Onsager's bound for 102 line charges in a round harmonic trap

102 classical line charges (or point vortices) move in a plane: 50 of kind A (charge q = 3, stiffness s = 1), 40 of kind B (charge q = 2, stiffness s = 6) and 12 of kind C (charge q = 2, stiffness s = 8). A pair at distance r has the energy −qq′ ln r, and the trap gives each particle qsρ²/2, where ρ is its distance from the centre. Enclose the lowest energy E₀.

Bounds are rounded outwards (lower ones down, upper ones up). Percentage gaps come from the printed bounds, and shares of the gap are rounded so that they add up.

Onsager's idea is to smear each charge over a disc of radius a. By Newton's theorem that can only lower the repulsions, and it adds the self-energy q²(1/8 − ½ ln a). The result is a charged fluid, whose energy is convex in its density, so it can't lie below the fluid's equilibrium.

The fluid. A layer that encloses the charge y balances at ρ² = y/s, and adds (y/2)(1 − ln(y/s)) per unit charge, whose integral is y²(3/8 − ¼ ln(y/s)). Stiffer kinds lie inside, with empty gaps between them.
kind | y | ρ | energy
C | 0 to 24 | 0 to 1.732 | 57.80
B | 24 to 104 | 2 to 4.163 | −3673.89
A | 104 to 254 | 10.198 to 15.937 | −56615.73
The total is −60231.82.

Smearing also raises a particle's trap energy by (1/4)qsa². The two costs are least at a² = q/s, when the disc has the fluid's density, and then total q²(3/8 − ½ ln a). The table uses the unrounded a.
kind | a | cost each | cost in all
A | 1.7321 | 0.90312 | 45.16
B | 0.5774 | 2.59861 | 103.94
C | 0.5 | 2.88629 | 34.64
Subtracting 183.74 gives E₀ ≥ −60415.56.

The best of 300 numerical descents gives −60415.56 ≤ E₀ ≤ −60411.84. Its particles lie at these ρ:
kind | fluid | crystal | 2a | median distance to the nearest particle of any kind
A | 10.20–15.94 | 22 at 11.61–11.68, 28 at 14.50–14.52 | 3.46 | 3.01
B | 2.00–4.16 | 17 at 2.54–2.64, 23 at 3.63–3.67 | 1.15 | 0.98
C | 0.00–1.73 | 3 at 0.51, 9 at 1.26–1.35 | 1.00 | 0.88

Overlapping discs account for 15.2% of the gap (uncertified, from unrounded values): 80 AA pairs within 3.46, the closest at 2.92 (6.5%); 61 BB pairs within 1.15, the closest at 0.94 (7.7%) and 18 CC pairs within 1.00, the closest at 0.87 (1.0%). The rest is the smeared crystal's energy above the fluid's. Relative to Σq² = 658, the gap is 0.57%. Other shapes, each at its best size, do no better:
smearing | lower bound | gap
hollow rings | −60447.4 | 5.4%
Gaussian clouds | −60428.3 | 2.5%
discs of one radius, 0.895 | −60516 | 16%